Ground-state conditions on ⟨Z⟩ for the spin-1/2 XXZ model in a field on the square-kagome lattice with centred triangles, J = (1, 1, 1, 1), Δ = 2, h = 6

Spins 1/2 with Pauli matrices X, Y, Z sit on the infinite square-kagome lattice with centred triangles. Its 2D cell has ten sites (A1, A2, B1 to B4, C1 to C4), and B3(0,−1) is B3 shifted by (0,−1) cells. Each cell's 24 bonds form four symmetry classes:
class 1, J₁ = 1: A1–B1, A1–B2, A1–B3(0,−1), A1–B4(0,−1), A2–B1(1,0), A2–B2, A2–B3, A2–B4(1,0) (making a connected net)
class 2, J₂ = 1: B1–B2, B1–B4, B2–B3, B3–B4 (making squares)
class 3, J₃ = 1: A1–C1, A1–C2(0,−1), A2–C3(1,0), A2–C4 (spokes, making three-site paths)
class 4, J₄ = 1: B1–C1, B1–C3, B2–C1, B2–C4, B3–C2, B3–C4, B4–C2, B4–C3 (spokes, making octagons)
H = Σ J (XᵢXⱼ + YᵢYⱼ + Δ ZᵢZⱼ) − h Σ Zᵢ counts each bond once, with Δ = 2 and h = 6. Bound m(B), the mean of ⟨Z⟩ over the B sites, from both sides, for every periodic state that has the least energy per site, e.

Bounds and ranges are rounded outwards (lower ends down, upper ends up). Widths and percentages come from the printed numbers.

Let t₁, t₂, t₃, t₄ be the means of ⟨XX + YY⟩ over each class, z₁, z₂, z₃, z₄ those of ⟨ZZ⟩ over each class and m(A), m(B), m(C) those of ⟨Z⟩ over each letter's sites. Then e = 0.8 t₁ + 0.4 t₂ + 0.4 t₃ + 0.8 t₄ + 1.6 z₁ + 0.8 z₂ + 0.8 z₃ + 1.6 z₄ − 1.2 m(A) − 2.4 m(B) − 2.4 m(C). Averaged over spin rotations about z, a bond has ⟨XX⟩ = ⟨YY⟩ = t/2. A ground state is stationary, ⟨[H, O]⟩ = 0 for any local O. It is also stable, ⟨P†[H, P]⟩ ≥ 0, as no local operator P can lower its energy (Bratteli–Kishimoto–Robinson). Both conditions are linear in the state, so they survive averaging over symmetries.

Call B1 site 0 and its neighbours A1, A2(−1,0), B2, B4, C1, C3 sites 1 to 6. Then
  [H, X₀]/2i = −6Y₀ + 2Y₀Z₁ + 2Y₀Z₂ + 2Y₀Z₃ + 2Y₀Z₄ + 2Y₀Z₅ + 2Y₀Z₆ − Z₀Y₁ − Z₀Y₂ − Z₀Y₃ − Z₀Y₄ − Z₀Y₅ − Z₀Y₆
  [H, Y₀]/2i = 6X₀ − 2X₀Z₁ − 2X₀Z₂ − 2X₀Z₃ − 2X₀Z₄ − 2X₀Z₅ − 2X₀Z₆ + Z₀X₁ + Z₀X₂ + Z₀X₃ + Z₀X₄ + Z₀X₅ + Z₀X₆
For P = aX₀ + ibY₀, stability reads a²(6m(B) − 4z₁ − 4z₂ − 4z₄ − t₁ − t₂ − t₄) + 2ab(−6 + 4m(A) + 4m(B) + 4m(C)) + b²(6m(B) − 4z₁ − 4z₂ − 4z₄ − t₁ − t₂ − t₄) ≥ 0 for all real a and b. In particular a = ±b gives 20m(B) − 8z₁ − 8z₂ − 8z₄ − 2t₁ − 2t₂ − 2t₄ − 12 + 8m(A) + 8m(C) ≥ 0 and 4m(B) − 8z₁ − 8z₂ − 8z₄ − 2t₁ − 2t₂ − 2t₄ + 12 − 8m(A) − 8m(C) ≥ 0.

Any state bounds e from above. These repeat a unit along the given cell vectors, perhaps with commuting or disjoint gates on top, so that interval arithmetic can evaluate them on the infinite lattice.
optimized unit | repeated by | e ≤
ten unentangled spins | (1,0) (0,1) | −3.6 + 10⁻⁶
ten spins with 24 commuting gates exp(−iθSᶻSᶻ), one a bond, in local axes | (1,0) (0,1) | −3.9113
one 11-site and one 9-site cluster | (1,1) (1,−1) | −3.9592
one 11-site and one 9-site cluster joined by four 4-site gates | (1,1) (1,−1) | −3.9792

The matrix ⟨P†Q⟩ over any list of operators is positive semidefinite in every state. A ground state averaged over symmetries keeps its energy, so entries can be equated under translations and 8 point operations, and many vanish or coincide by spin symmetries and time reversal. Optimizing over the remaining entries, or moments, is a semidefinite program, whose dual certificate is verified in interval arithmetic. Lists are centred on A1, B1 and C1, with 1 included, and reach is the sum of an operator's sites' distances from the centre, in bonds. This positivity uses X, Y, Z to reach 2 (57+54+39); H's own bond strings to reach 3 (72+72+45); other Pauli strings on bonds to reach 3 (144+144+90). Stability uses X, Y, Z to reach 1 (21+21+12); bond strings to reach 1 (54+54+27). The equations come from those short products O of two listed operators whose commutator needs no new moment. Each row minimizes and maximizes m(B), and also e where no trial energy is assumed.
row | constraints | moments | equations | m(B) | width, of the possible 2 | e | seconds for m(B)
1 | positivity, and e at most the unentangled state's | 1461 | 0 | −0.695 to 1.000 | 85% | ≥ −4.1607 | 4
2 | positivity, and e at most the best trial state's | 1461 | 0 | −0.349 to 0.869 | 61% | ≥ −4.1607 | 6
3 | positivity and stationarity, with no trial state | 1461 | 40 | −1.000 to 1.000 | 100% | −4.1561 to 10.8001 | 4
4 | row 3, and stability for P on one site | 1461 | 40 | −0.616 to 0.981 | 80% | −4.1561 to −1.4235 | 5
5 | row 3, and stability for sums of one-site operators | 1461 | 40 | −0.602 to 0.960 | 78% | −4.1561 to −1.7016 | 6
6 | row 5, with bond strings in those sums | 1461 | 40 | −0.427 to 0.917 | 67% | −4.1542 to −2.9024 | 6
7 | row 6 without stationarity | 1461 | 0 | −0.443 to 0.919 | 68% | −4.1574 to −2.8825 | 6
8 | row 6, and e at most the best trial state's | 1461 | 40 | −0.332 to 0.852 | 59% | ≥ −4.1542 | 7
9 | row 8 with longer lists | 3143 | 161 | −0.298 to 0.833 | 57% | ≥ −4.1240 | 55

Row 9 takes products of spins two steps apart to reach 2 (189+180+81) for positivity and X, Y, Z to reach 2 (57+54+39) for stability. The trial energy alone (row 2) leaves a window of 1.218, stability and stationarity alone (row 6) leave 1.344, and together (row 8) they leave 1.184. With no wavefunction at all, the conditions prove e ≤ −2.9024, which is weaker than even the unentangled state.

The rows' certificates aren't printed. Row 9 gives the best lower bound on e, and a trial state the best upper one. So −4.1240 ≤ e ≤ −3.9792, which is 0.3792 to 0.5240 below the unentangled state's −3.6. Diagonalizing 10 sites with periods (1,0) (0,1) gives an uncertified −4.0509.
The result is −0.298 ≤ m(B) ≤ 0.833, from row 9. The unentangled state has 1.000, which is ruled out, and the best trial state has 0.031. Row 8 also bounds other symmetry-averaged means:
mean | proved range
t₁ | −1.011 to −0.027
t₂ | −1.265 to 0.606
t₃ | −0.688 to 0.277
XX on A1–C3 (2 steps apart) | −0.245 to 0.273
XX on A1–B3 (2 steps apart) | −0.421 to 0.419
XX on A1–C2 (3 steps apart) | −0.357 to 0.348

At other fields, row 6 needs no trial state to give:
h | m(B) | e | width of e's range, relative to its lower end
2 | −0.747 to 0.804 | −2.8025 to −1.5803 | 44%
4 | −0.733 to 0.780 | −3.3509 to −2.0166 | 40%
8 | −0.205 to 0.917 | −5.2419 to −4.2115 | 20%
10 | −0.054 to 0.917 | −6.4438 to −5.6614 | 12%
The row for h = 14 is left out, as the solver stopped short there.